Two-sided bounds on the ionization energies of quadricyclane

Quadricyclane, C₇H₈, has the SMILES C1C2C3C2C2C1C32, whose order numbers its heavy atoms. The conformer taken has these (x, y, z) in Å and their images under x → −x and y → −y: C1 (0, 0, −1.48), C2 (0, −1.15, −0.48), C3 (−0.76, −0.78, 0.78), H on C1 (−0.89, 0, −2.12), H on C2 (0, −2.19, −0.81), H on C3 (−1.45, −1.43, 1.30). Ĥ is the Coulomb Hamiltonian of 8 electrons (42 more are frozen) in 6 orbitals: 10a₁² 5b₁² 3a₂² 7b₂² of Hartree–Fock (RHF) in cc-pVDZ, and the span of their 2 most occupied MP2 natural virtuals. Its rounded integrals define a finite-basis problem, not the continuum one. Energies are in eV, with totals counted from E(RHF) = −269.637 Eh. The Fock levels are 10a₁ −11.88, 5b₁ −10.81, 3a₂ −10.57, 7b₂ −9.04, 6b₁ 10.03 and 4a₂ 13.71. Percentages are uncertified weights of vectors in excitations i → a of the RHF determinant (only the largest are listed).

ψ is the lowest of 33 ¹A₁ states (in C₂v). Bound the vertical ionization energies I₁ ≤ I₂ ≤ …, counted within each symmetry, to ²B₂, ²A₂ and ²B₁ states of C₇H₈⁺ in the same orbitals, with trial spaces of up to n + 1 holes and n particles (1h, 2h1p, …) and sharp floors under higher levels. Bounds are rounded outwards. Widths are taken from the printed bounds; other table entries, intermediate steps and diagnostics use unrounded values.

As exceptions, the intervals for I + ε and comparisons between bounds come from the printed numbers. In the tables, the Ritz value θ₁ is an upper bound, and so is rounded up.

A converged Temple bound fixes ψ's energy at −0.5230. Counted from there, Ritz values θ_j are upper bounds on I_j. Let W be the Gram matrix of their residuals, with W₁₁ = σ₁². Let β_m be level m + 1, rounded down after an untimed diagonalization and proved by a Cholesky factorization, so that I_(m+1) ≥ β_m. If θ_m < β_m, the eigenvalues of the m×m matrix θ_j δ_jk − W_jk/√((β_m − θ_j)(β_m − θ_k)) are lower bounds on I₁ to I_m (Lehmann; Temple for m = 1).

²B₂ has 51 states, beginning with 98% 7b₂ hole, 82% 5b₁ 7b₂ → 6b₁, 60% 5b₁ 7b₂ → 6b₁ and 50% 10a₁ 3a₂ → 6b₁, and β₁ = 21.14, β₂ = 22.21 and β₃ = 23.46. The bare 7b₂ hole has θ = 9.044 + 0.523, and 20% of its variance is from 2h1p terms; its largest part is 20% 10a₁ 7b₂² → 6b₁ 4a₂. At 2h1p, θ₁ = 9.396, θ₂ = 21.382, W₁₁ = 10.12, W₂₂ = 5.519 and |W₁₂| = 0.5139. Temple gives I₁ ≥ 9.396 − 10.12/(21.14 − 9.396) ≈ 8.53. For m = 2 the diagonal is 9.396 − 10.12/12.814 = 8.61 and 21.382 − 5.519/0.828 = 14.72, and the coupling 0.5139/√(12.814×0.828) = 0.158, so I₁ ≥ 8.60 and I₂ ≥ 14.72.
space | size | ms | θ₁ | σ₁ | I₁ ≥ (m = 1) | I₁ ≥ (m = 2) | I₁ ≥ (m = 3) | I₂ without β₁
1h | 1 | 0.2 | 9.57 | 3.53 | 8.48 | – | – | –
2h1p | 9 | 0.2 | 9.40 | 3.18 | 8.53 | 8.60 | 8.66 | [16.01, 21.39]
3h2p | 30 | 0.3 | 9.057 | 0.482 | 9.037 | 9.036 | 9.039 | [18.54, 21.28]
4h3p | 46 | 0.3 | 9.0531 | 0.301 | 9.0455 | 9.0461 | 9.0467 | [21.1373, 21.1435]

²A₂ has 54 states, beginning with 97% 3a₂ hole, 54% 10a₁ 7b₂ → 6b₁, 74% 5b₁ 3a₂ → 6b₁ and 50% 10a₁ 7b₂ → 6b₁, and β₁ = 21.70, β₂ = 23.36 and β₃ = 23.52. The bare 3a₂ hole has θ = 10.567 + 0.523, and 11% of its variance is from 2h1p terms; its largest part is 35% 10a₁ 3a₂ 7b₂ → 6b₁ 4a₂. At 2h1p, Temple gives I₁ ≥ 10.963 − 3.586²/(21.70 − 10.963) ≈ 9.76.
space | size | ms | θ₁ | σ₁ | I₁ ≥ (m = 1) | I₁ ≥ (m = 2) | I₁ ≥ (m = 3)
1h | 1 | 0.1 | 11.09 | 3.78 | 9.74 | – | –
2h1p | 9 | 0.2 | 10.97 | 3.59 | 9.76 | 9.92 | –
3h2p | 30 | 0.3 | 10.524 | 0.564 | 10.495 | 10.498 | –
4h3p | 49 | 0.3 | 10.521 | 0.419 | 10.504 | 10.506 | 10.506

²B₁ has 54 states, beginning with 98% 5b₁ hole, 88% 7b₂² → 6b₁, 46% 3a₂² → 6b₁ and 29% 3a₂² → 6b₁, and β₁ = 19.73, β₂ = 22.20 and β₃ = 23.99. The bare 5b₁ hole has θ = 10.815 + 0.523, and 6.9% of its variance is from 2h1p terms; its largest part is 35% 10a₁ 5b₁ 7b₂ → 6b₁ 4a₂. At 2h1p, Temple gives I₁ ≥ 11.258 − 3.649²/(19.73 − 11.258) ≈ 9.68.
space | size | ms | θ₁ | σ₁ | I₁ ≥ (m = 1) | I₁ ≥ (m = 2) | I₁ ≥ (m = 3)
1h | 1 | 0.1 | 11.34 | 3.76 | 9.65 | – | –
2h1p | 9 | 0.2 | 11.26 | 3.65 | 9.68 | 10.03 | 10.21
3h2p | 30 | 0.3 | 10.809 | 0.505 | 10.780 | 10.786 | 10.788
4h3p | 49 | 0.3 | 10.808 | 0.430 | 10.786 | 10.790 | 10.793
At 2h1p, m = 3 is 1.5 times as tight as Temple.

The best bounds, including those from β, compare with Koopmans' theorem (ε is the Fock level, as rounded) as follows, for the distinct tabulated levels enclosed to within 2 eV:
state | largest part | I | width/I | Koopmans' −ε | I + ε
1 ²B₂ | 98% 7b₂ hole | [9.0467, 9.0531] | 0.071% | 9.04 | [0.0067, 0.0131]
1 ²A₂ | 97% 3a₂ hole | [10.506, 10.521] | 0.14% | 10.57 | [−0.064, −0.049]
1 ²B₁ | 98% 5b₁ hole | [10.793, 10.808] | 0.14% | 10.81 | [−0.017, −0.002]
2 ²B₂ | 82% 5b₁ 7b₂ → 6b₁ | [21.14, 21.1435] | 0.017% | – | –